Critical couplings of the finite-range well −r ln r, from Birman–Schwinger traces

In the continuum in three dimensions, H = −∇² − g v(r) (ħ = 1, mass ½), with v(r) = −r ln r for r < 1 and v = 0 beyond. Bound states with ℓ = 0 appear at couplings g₁ < g₂ < …. Bound the first two from the sums Tₙ = Σⱼ gⱼ⁻ⁿ, then repeat for ℓ = 1 and for ℓ = 2.

Bounds are rounded outwards (lower ones down, upper ones up). Percentages come from the printed numbers.

At zero energy the radial function is f, with f″ + 2f′/r = −g v f and f(0) = 1. It joins 1/r at r = 1 when the Jost function D(g) = f(1) + f′(1) vanishes. In f = Σ(−g)ⁿfₙ, with f₀ = 1, the step from v fₙ to fₙ₊₁ turns r^p into r^(p+2)/((p + 2)(p + 3)). Logarithms follow by differentiating in p. With D = Σ(−g)ⁿdₙ, so that dₙ₊₁ = ∫₀¹ r v fₙ dr:

v f₀ = −r ln(r)
f₁ = 7r³/144 − r³ ln(r)/12
d₁ = 1/9 ≈ 0.1111111
v f₁ = −7r⁴ ln(r)/144 + r⁴ ln²(r)/12
f₂ = 1145r⁶/1778112 − 101r⁶ ln(r)/42336 + r⁶ ln²(r)/504
d₂ = 7/5184 + 1/1296 = 11/5184 ≈ 0.002121914
d₃ = 29/1778112, d₄ ≈ 6.733361×10⁻⁸

Decimals are shown rounded, and later steps use unrounded values. D is the determinant Π(1 − g/gⱼ) of a positive kernel, so T₁ = d₁, T₂ = d₁T₁ − 2d₂, and so on by Newton's identities:

T₂ = 1/81 − 11/2592 = 7/864 ≈ 0.008101852
T₃ = 7/7776 − 11/46656 + 29/592704 = 1427/2000376 ≈ 0.0007133659
T₄ = 1427/18003384 − 77/4478976 + 29/16003008 − 775829/2880541440000 ≈ 0.00006361427

Positivity means Tₙ^(−1/n) < g₁ < Tₙ₋₁/Tₙ. By Bonferroni's inequalities, the first zero of D cut off at order n is a lower bound for odd n and an upper one for even n. A validated node count gives 11.197756 < g₁ < 11.197757, and brackets give each printed bound's relative error, from the middle of that interval.

n | Tₙ^(−1/n) | Tₙ₋₁/Tₙ | zero at order n
1 | 9.0 (20%) | none | 9.0 (20%)
2 | 11.109 (0.79%) | 13.8 (23%) | 11.55 (3.1%)
3 | 11.1916 (0.055%) | 11.36 (1.4%) | 11.183 (0.13%)
4 | 11.19724 (0.0046%) | 11.214 (0.15%) | 11.19819 (0.0039%)

Four traces also define a 2×2 Ritz problem, (T₁ − gT₂)(T₃ − gT₄) = (T₂ − gT₃)², or g² − 198.1798g + 2095.016 = 0. Its roots G₁ ≈ 11.2048 and G₂ ≈ 186.98 give g₁ ≤ 11.2048, 2.3 times closer than T₃/T₄, and g₂ ≤ 187.0. Taking G₂⁻⁴ ≈ 8.18×10⁻¹⁰ out of T₄ gives g₁ ≥ 11.19728, barely above 11.19724. Taking G₁⁻² ≈ 0.0079651 out of T₂ gives g₂ ≥ 85.5, which is 12% below the node count's g₂ ≈ 96.985.

For ℓ = 1, the divisor is (p + 2)(p + 5) and D = f(1) + f′(1)/3:
v f₀ = −r ln(r)
f₁ = r³/36 − r³ ln(r)/18
d₁ = 1/27 ≈ 0.03703704
v f₁ = −r⁴ ln(r)/36 + r⁴ ln²(r)/18
f₂ = 83r⁶/314928 − 19r⁶ ln(r)/17496 + r⁶ ln²(r)/972
d₂ = 1/3888 + 1/5832 = 5/11664 ≈ 0.0004286694
d₃ = 61/25509168, d₄ = 689/88159684608
T₂ = 1/729 − 5/5832 = 1/1944 ≈ 0.0005144033
T₃ = 1/52488 − 5/314928 + 61/8503056 = 11/1062882 ≈ 0.00001034922
T₄ = 11/28697814 − 5/22674816 + 61/688747536 − 689/22039921152 = 539/2448880128 ≈ 2.201006×10⁻⁷
Then g² − (297432/643)g + 137308608/7073 = 0, so 46.170 ≤ g₁ ≤ 46.68 and, from T₂, 134 ≤ g₂ ≤ 416.

For ℓ = 2, the divisor is (p + 2)(p + 7) and D = f(1) + f′(1)/5:
v f₀ = −r ln(r)
f₁ = 11r³/576 − r³ ln(r)/24
d₁ = 1/45 ≈ 0.02222222
v f₁ = −11r⁴ ln(r)/576 + r⁴ ln²(r)/24
f₂ = 3841r⁶/27599616 − 257r⁶ ln(r)/418176 + r⁶ ln²(r)/1584
d₂ = 11/103680 + 1/12960 = 19/103680 ≈ 0.0001832562
d₃ = 989/1241982720, d₄ ≈ 2.139154×10⁻⁹
T₂ = 1/2025 − 19/51840 = 11/86400 ≈ 0.0001273148
T₃ = 11/3888000 − 19/4665600 + 989/413994240 = 4447/3881196000 ≈ 1.145781×10⁻⁶
T₄ ≈ 2.546180×10⁻⁸ − 2.333123×10⁻⁸ + 1.769572×10⁻⁸ − 8.556617×10⁻⁹ ≈ 1.126967×10⁻⁸
Then g² − 857.1903g + 75852.90 = 0, so 97.06 ≤ g₁ ≤ 100.3 and, from T₂, 189 ≤ g₂ ≤ 757.

In these two cases node counts give g₁ ≈ 46.236 and 97.605, and g₂ ≈ 168.68 and 256.20, so g₂/g₁ goes from 8.66 to 3.65 and 2.62. Bargmann's 1/T₁ now falls short of g₁ by 42% and 54%, and T₂^(−1/2) by 4.6% and 9.2%. These intervals don't order the second ℓ = 0 level and the first ℓ = 2 level, which the node count puts at g ≈ 96.985 and 97.605.